BH₂⁶⁺ as a scalene triangle: a two-sided bound from Temple's inequality, with the next level bounded by Sturmians

An electron moves around these fixed nuclei, with positions (x, y, z) in bohr:
  1: charge 5 at (0, 0, 0)
  2: charge 1 at (0.08, −0.13, 0)
  3: charge 1 at (0.22, −0.02, 0)
E is the ground-state energy. In atomic units, without the constant repulsion between the nuclei, H = −∇²/2 + V, where V is the sum over the nuclei of −(charge)/(distance from the nucleus). Write Δ for ∇².
A variational calculation with many Gaussians gives E ≈ −20.740 (computed). It guides the search, but the proof does not rely on it. The task is to bound E from both sides, without a basis set. Proved bounds are rounded outwards at each step, and the window comes from the printed bounds.

Let E₁ be the next level among states that are even in z, as the lowest one is. On these states (H − E)(H − E₁) ≥ 0, as no level lies between. For a trial state with mean ⟨H⟩ < E₁ and variance σ² = ⟨H²⟩ − ⟨H⟩², that gives
  ⟨H⟩ − σ²/(E₁ − ⟨H⟩) ≤ E ≤ ⟨H⟩ (Temple's inequality).
E₁ may be replaced by a proved lower bound that is still above ⟨H⟩, but not by a variational estimate, which is too high. So first bound E₁ from below.

Let T = (k² − ∇²)/2. By the Birman–Schwinger principle, H has as many levels below −k²/2 as −kT⁻¹V has eigenvalues above k. For one nucleus of charge Z, that operator's eigenvalues are Z/n, and its eigenfunctions are the Sturmians of shell n, which are hydrogen-like orbitals that all have the exponent k. Keep the shells n ≤ N on each nucleus, and raise its other eigenvalues to Z/(N + 1). In the inner product ⟨f|T|g⟩, that gives
  −kT⁻¹V ≤ C + F,
where the number C is the sum of Z/(N + 1) over the nuclei, and F is the sum of Z(1/n − 1/(N + 1)) times the projection on each shell that is kept. F has finite rank, so its eigenvalues are those of a small matrix of the Sturmians' overlaps. These are polynomials times exponentials, such as (1 + kR) exp(−kR) for two 1s Sturmians a distance R apart. If C plus F's second largest eigenvalue on these states is at most k, then E₁ ≥ −k²/2. Each step tries one more shell on each group of nuclei, up to N = 3, and keeps the best if it gains enough. Here are the smallest such k, rounded up, as shells are added, where N is listed for the groups of nuclei {1}, {2} and {3}:
  N | size of the matrix | C | k | F's two largest eigenvalues | −k²/2, rounded down
  1, 1, 1 | 3 | 3.500 | 3.68 | 3.269, 0.173 | −6.8
One more step, not shown, raises the bound by less than 5% of its distance from the computed E, so it is not kept. At k = 3.68, the condition was verified in interval arithmetic, which proves E₁ ≥ −6.8.

Terms that are alike share a coefficient, and are written as sums:
  Σ is over all the nuclei
  Σ_A is over nucleus 1
  Σ_B is over nucleus 2
  Σ_C is over nucleus 3
  Σ_K is over the pair (1, 2), 0.15 apart
  Σ_L is over the pair (1, 3), 0.22 apart
  Σ_M is over the pair (2, 3), 0.18 apart
  Σ_T is over the triple (1, 2, 3)
Inside a sum, a, b and d are the electron's distances from the first, second and third nucleus. So |∇a| = 1 and Δa = 2/a, and c = ∇a·∇b is the cosine of the angle between the directions to the two nuclei. Also r² = x² + y² + z².

Now take ψ = P, with P a combination of Slater-like functions, so that Hψ = VP − ΔP/2. The variance is the mean square of Hψ/ψ − ⟨H⟩, the deviation of the local energy. The tables of regions show where that is large, but do not steer the search. Each round scans a fixed list of functions, with exponents and constants sized from the variational calculation, skipping any that are nearly combinations of those in use. Of the candidates that do not raise ⟨H⟩ too far, it keeps the one that gives the least σ². The others shown are sampled afterwards, favouring a low σ² or ⟨H⟩ but leaving out near-ties with the one kept. These rounds are only computed, and the last state is then treated rigorously.

Using the computed E, draw an exponent at random near 0.9√(−2E), and round it. Start with equal orbitals on all the nuclei, P = Σ(exp(−5.5a)).
Then ⟨H⟩ ≈ −19.0 and σ² ≈ 140. Temple's correction is about 140/12 ≈ 12.

Round 1. The variance comes from these regions:
  region | probability | share of σ² | mean deviation there
  within 0.05 of nucleus 1 | 1% | 24% | −60
  within 0.05 of nucleus 2 | 1% | 18% | 38
  within 0.05 of nucleus 3 | 1% | 24% | 50
  in between | 91% | 34% | within ±0.5
  over 0.5 from every nucleus | 6% | under 0.5% | 1.8
Some of the candidates have these Laplacians:
  f = Σ_A(exp(−5.5a)), Δf = Σ_A((30.25 − 11/a) exp(−5.5a)).
  f = Σ_L(a exp(−5.5b)), Δf = Σ_L((2/a − 11a/b + 30.25a − 11c) exp(−5.5b)).
  f = Σ_K((a − b)² exp(−2.75a − 2.75b)), Δf = Σ_K((4(a − b)/a − 5.5(a − b)²/a − 4(a − b)/b − 5.5(a − b)²/b + 4(1 − c) + 15.125(1 + c)(a − b)²) exp(−2.75a − 2.75b)).
  f = Σ_K(exp(−5.5a)/(0.5 + b)), Δf = Σ_K((−11/(a(0.5 + b)) + 30.25/(0.5 + b) − 2/(b(0.5 + b)²) + 11c/(0.5 + b)² + 2/(0.5 + b)³) exp(−5.5a)).
With the coefficients that minimize σ² for each of the 90 candidates, the results include:
  function | its coefficient | ⟨H⟩ | σ²
  Σ_A(exp(−5.5a)) | 8.3 | −20.52 | 6.74
  Σ_L(a exp(−5.5b)) | −1.6 | −19.70 | 132
  Σ_K((a − b)² exp(−2.75a − 2.75b)) | no gain (meaning under about 1%)
  Σ_K(exp(−5.5a)/(0.5 + b)) | 5.0 | −20.61 | 23.8
Keep Σ_A(exp(−5.5a)). Rounded, P = Σ(exp(−5.5a)) + 8 Σ_A(exp(−5.5a)).
Then ⟨H⟩ ≈ −20.52 and σ² ≈ 6.8. Temple's correction is about 6.8/14 ≈ 0.49.

Round 2. The variance comes from these regions:
  region | probability | share of σ² | mean deviation there
  within 0.05 of nucleus 1 | 2% | 3% | −2.3
  within 0.05 of nucleus 2 | 1% | 4% | −6
  within 0.05 of nucleus 3 | under 0.5% | 3% | 3
  in between | 91% | 80% | −0.2
  over 0.5 from every nucleus | 6% | 10% | 3.2
Some of the candidates have these Laplacians:
  f = x exp(−10√(0.05 + r²)), Δf = (100r²x/(0.05 + r²) + 10r²x/((0.05 + r²)√(0.05 + r²)) − 50x/√(0.05 + r²)) exp(−10√(0.05 + r²)).
  f = x exp(−5.5√(0.2 + r²))/(0.2 + r²), Δf = (−27.5x/((0.2 + r²)√(0.2 + r²)) − 10x/(0.2 + r²)² + 30.25r²x/(0.2 + r²)² + 27.5r²x/((0.2 + r²)²√(0.2 + r²)) + 8r²x/(0.2 + r²)³) exp(−5.5√(0.2 + r²)).
  f = Σ_A(a² exp(−10a)), Δf = Σ_A((6 − 60a + 100a²) exp(−10a)).
  f = Σ_K(b² exp(−5.5a)), Δf = Σ_K((6 − 11b²/a + 30.25b² − 22bc) exp(−5.5a)).
With the coefficients that minimize σ² for each of the 89 candidates, the results include:
  function | its coefficient | ⟨H⟩ | σ²
  Σ_L(a exp(−5.5b)) | −2.4 | −20.62 | 3.64
  x exp(−10√(0.05 + r²)) | 28 | −20.55 | 5.46
  x exp(−5.5√(0.2 + r²))/(0.2 + r²) | 2.8 | −20.54 | 6.30
  Σ_A(a² exp(−10a)) | −27 | −20.58 | 5.50
  Σ_K(exp(−5.5a)/(0.5 + b)) | 2.2 | −20.65 | 3.38
  Σ_K(b² exp(−5.5a)) | −8.7 | −20.68 | 3.14
Keep Σ_K(b² exp(−5.5a)). Rounded, P = Σ(exp(−5.5a)) + 8 Σ_A(exp(−5.5a)) − 9 Σ_K(b² exp(−5.5a)).
Then ⟨H⟩ ≈ −20.68 and σ² ≈ 3.2. Temple's correction is about 3.2/14 ≈ 0.23.

Round 3. The variance comes from these regions:
  region | probability | share of σ² | mean deviation there
  within 0.05 of nucleus 1 | 2% | 2% | within ±0.05
  within 0.05 of nucleus 2 | 1% | 4% | −3.7
  within 0.05 of nucleus 3 | under 0.5% | 10% | 5
  in between | 94% | 68% | 0.1
  over 0.5 from every nucleus | 3% | 16% | −1.9
Some of the candidates have these Laplacians:
  f = Σ_M(exp(−5a − 5b)), Δf = Σ_M((−10/a − 10/b + 50 + 50c) exp(−5a − 5b)).
  f = Σ_M((a − b) exp(−5.5a)), Δf = Σ_M((2/a − 2/b − 22 + 11b/a + 30.25a − 30.25b + 11c) exp(−5.5a)).
  f = Σ_K(exp(−5.5a − 2.75b)), Δf = Σ_K((−11/a − 5.5/b + 7.5625(5 + 4c)) exp(−5.5a − 2.75b)).
With the coefficients that minimize σ² for each of the 88 candidates, the results include:
  function | its coefficient | ⟨H⟩ | σ²
  Σ_M(exp(−5a − 5b)) | 1.6 | −20.706 | 2.46
  Σ_M((a − b) exp(−5.5a)) | −0.40 | −20.683 | 3.04
  Σ_K(exp(−5.5a − 2.75b)) | 1.8 | −20.714 | 1.78
  Σ_T(exp(−1.9a − 1.9b − 1.9d)) | 5.0 | −20.692 | 2.11
Keep Σ_K(exp(−5.5a − 2.75b)). Rounded, P = Σ(exp(−5.5a)) + 8 Σ_A(exp(−5.5a)) − 7 Σ_K(b² exp(−5.5a)) + 1.8 Σ_K(exp(−5.5a − 2.75b)).
Then ⟨H⟩ ≈ −20.71 and σ² ≈ 1.8. Temple's correction is about 1.8/14 ≈ 0.13.

Round 4. The variance comes from these regions:
  region | probability | share of σ² | mean deviation there
  within 0.05 of nucleus 1 | 2% | 12% | 2.1
  within 0.05 of nucleus 2 | 1% | 13% | 3
  within 0.05 of nucleus 3 | under 0.5% | 7% | 2
  in between | 94% | 60% | within ±0.05
  over 0.5 from every nucleus | 3% | 8% | −0.8
Some of the candidates have these Laplacians:
  f = Σ_M((a² − b²) exp(−10a)), Δf = Σ_M((−60a + 20b²/a + 100a² − 100b² + 40bc) exp(−10a)).
  f = Σ_L(exp(−2.75a − 2.75b)), Δf = Σ_L((−5.5/a − 5.5/b + 15.125(1 + c)) exp(−2.75a − 2.75b)).
  f = Σ_C(a² exp(−10a)), Δf = Σ_C((6 − 60a + 100a²) exp(−10a)).
  f = x² exp(−5.5√(0.2 + r²))/(0.2 + r²), Δf = (2/(0.2 + r²) − 38.5x²/((0.2 + r²)√(0.2 + r²)) − 14x²/(0.2 + r²)² + 30.25r²x²/(0.2 + r²)² + 27.5r²x²/((0.2 + r²)²√(0.2 + r²)) + 8r²x²/(0.2 + r²)³) exp(−5.5√(0.2 + r²)).
  f = Σ_L(exp(−4.4a − 1.1b)), Δf = Σ_L((−8.8/a − 2.2/b + 1.21(17 + 8c)) exp(−4.4a − 1.1b)).
  f = Σ_M(exp(−2.75a − 2.75b)), Δf = Σ_M((−5.5/a − 5.5/b + 15.125(1 + c)) exp(−2.75a − 2.75b)).
  f = Σ_A(exp(−15a)), Δf = Σ_A((225 − 30/a) exp(−15a)).
With the coefficients that minimize σ² for each of the 86 candidates, the results include:
  function | its coefficient | ⟨H⟩ | σ²
  Σ_M((a² − b²) exp(−10a)) | 5.4 | −20.722 | 1.41
  Σ_L(exp(−2.75a − 2.75b)) | 4.5 | −20.731 | 0.708
  Σ_C(a² exp(−10a)) | no gain
  x² exp(−5.5√(0.2 + r²))/(0.2 + r²) | no gain
  Σ_L(exp(−4.4a − 1.1b)) | 7.3 | −20.731 | 0.458
  Σ_M(exp(−2.75a − 2.75b)) | 27 | −20.717 | 0.990
  Σ_A(exp(−15a)) | −0.29 | −20.715 | 1.38
Keep Σ_L(exp(−4.4a − 1.1b)). Rounded, P = Σ(exp(−5.5a)) + 9 Σ_A(exp(−5.5a)) − 10 Σ_K(b² exp(−5.5a)) + 5 Σ_K(exp(−5.5a − 2.75b)) + 7.3 Σ_L(exp(−4.4a − 1.1b)).
Then ⟨H⟩ ≈ −20.731 and σ² ≈ 0.46. Temple's correction is about 0.46/14 ≈ 0.033.

Round 5. The variance comes from these regions:
  region | probability | share of σ² | mean deviation there
  within 0.05 of nucleus 1 | 2% | 11% | within ±0.05
  within 0.05 of nucleus 2 | 1% | 3% | 0.1
  within 0.05 of nucleus 3 | under 0.5% | 2% | −0.1
  in between | 93% | 71% | within ±0.05
  over 0.5 from every nucleus | 4% | 13% | −0.2
Some of the candidates have these Laplacians:
  f = Σ_L((a + b) exp(−2.75a − 2.75b)), Δf = Σ_L((2/a − 5.5(a + b)/a + 2/b − 5.5(a + b)/b − 11(1 + c) + 15.125(1 + c)(a + b)) exp(−2.75a − 2.75b)).
  f = z² exp(−10√(0.05 + r²)), Δf = (2 + 100r²z²/(0.05 + r²) + 10r²z²/((0.05 + r²)√(0.05 + r²)) − 70z²/√(0.05 + r²)) exp(−10√(0.05 + r²)).
  f = Σ_K(exp(−5.5a)/(0.2 + b)), Δf = Σ_K((−11/(a(0.2 + b)) + 30.25/(0.2 + b) − 2/(b(0.2 + b)²) + 11c/(0.2 + b)² + 2/(0.2 + b)³) exp(−5.5a)).
  f = Σ_M(exp(−5.5a − 2.75b)), Δf = Σ_M((−11/a − 5.5/b + 7.5625(5 + 4c)) exp(−5.5a − 2.75b)).
With the coefficients that minimize σ² for each of the 85 candidates, the results include:
  function | its coefficient | ⟨H⟩ | σ²
  Σ_M(exp(−5a − 5b)) | 1.5 | −20.735 | 0.311
  Σ_A(exp(−15a)) | no gain
  Σ_L((a + b) exp(−2.75a − 2.75b)) | −1.3 | −20.736 | 0.348
  z² exp(−10√(0.05 + r²)) | −26 | −20.731 | 0.426
  Σ_K(exp(−5.5a)/(0.2 + b)) | −0.25 | −20.731 | 0.433
  Σ_M(exp(−5.5a − 2.75b)) | 2.0 | −20.733 | 0.291
Keep Σ_M(exp(−5.5a − 2.75b)). Rounded, P = Σ(exp(−5.5a)) + 17 Σ_A(exp(−5.5a)) − 18 Σ_K(b² exp(−5.5a)) + 6 Σ_K(exp(−5.5a − 2.75b)) + 12 Σ_L(exp(−4.4a − 1.1b)) + 2 Σ_M(exp(−5.5a − 2.75b)).
Then ⟨H⟩ ≈ −20.733 and σ² ≈ 0.29. Temple's correction is about 0.29/14 ≈ 0.021.

Round 6. The variance comes from these regions:
  region | probability | share of σ² | mean deviation there
  within 0.05 of nucleus 1 | 2% | 10% | −0.4
  within 0.05 of nucleus 2 | 1% | 5% | 0.5
  within 0.05 of nucleus 3 | under 0.5% | 4% | −1.5
  in between | 94% | 54% | 0.03
  over 0.5 from every nucleus | 3% | 27% | −0.5
Some of the candidates have these Laplacians:
  f = Σ_L(ab exp(−5a − 5b)), Δf = Σ_L((2a/b + 2b/a − 10a(2 + c) − 10b(2 + c) + 2c + 50ab(1 + c)) exp(−5a − 5b)).
  f = Σ_K(exp(−7.5a − 7.5b)), Δf = Σ_K((−15/a − 15/b + 112.5(1 + c)) exp(−7.5a − 7.5b)).
  f = exp(−5.5√(0.2 + r²)), Δf = (30.25r²/(0.2 + r²) + 5.5r²/((0.2 + r²)√(0.2 + r²)) − 16.5/√(0.2 + r²)) exp(−5.5√(0.2 + r²)).
  f = Σ_B(a² exp(−10a)), Δf = Σ_B((6 − 60a + 100a²) exp(−10a)).
With the coefficients that minimize σ² for each of the 84 candidates, the results include:
  function | its coefficient | ⟨H⟩ | σ²
  Σ_L(ab exp(−5a − 5b)) | −24 | −20.7351 | 0.226
  Σ_K(exp(−7.5a − 7.5b)) | −2.3 | −20.7358 | 0.193
  exp(−5.5√(0.2 + r²)) | −6.9 | −20.7367 | 0.173
  Σ_A(a² exp(−10a)) | −28 | −20.7348 | 0.230
  Σ_B(a² exp(−10a)) | −32 | −20.7344 | 0.218
Keep exp(−5.5√(0.2 + r²)). Rounded, P = Σ(exp(−5.5a)) + 17 Σ_A(exp(−5.5a)) − 14 Σ_K(b² exp(−5.5a)) + 5.5 Σ_K(exp(−5.5a − 2.75b)) + 15 Σ_L(exp(−4.4a − 1.1b)) + 2.3 Σ_M(exp(−5.5a − 2.75b)) − 7 exp(−5.5√(0.2 + r²)).
Then ⟨H⟩ ≈ −20.737 and σ² ≈ 0.17. Temple's correction is about 0.17/14 ≈ 0.012.
One more round finds a smaller σ², but it is below the search's preset floor on σ², so that state is not kept, and the search stops.

For the last state kept, integration with interval arithmetic on boxes, with separate bounds at the nuclei and far away, gives −20.7377 ≤ ⟨H⟩ ≤ −20.7355 and σ² ≤ 0.176. Temple's correction is at most 0.176/13.9 ≤ 0.0127, which proves −20.7504 ≤ E ≤ −20.7355, a window of 0.015.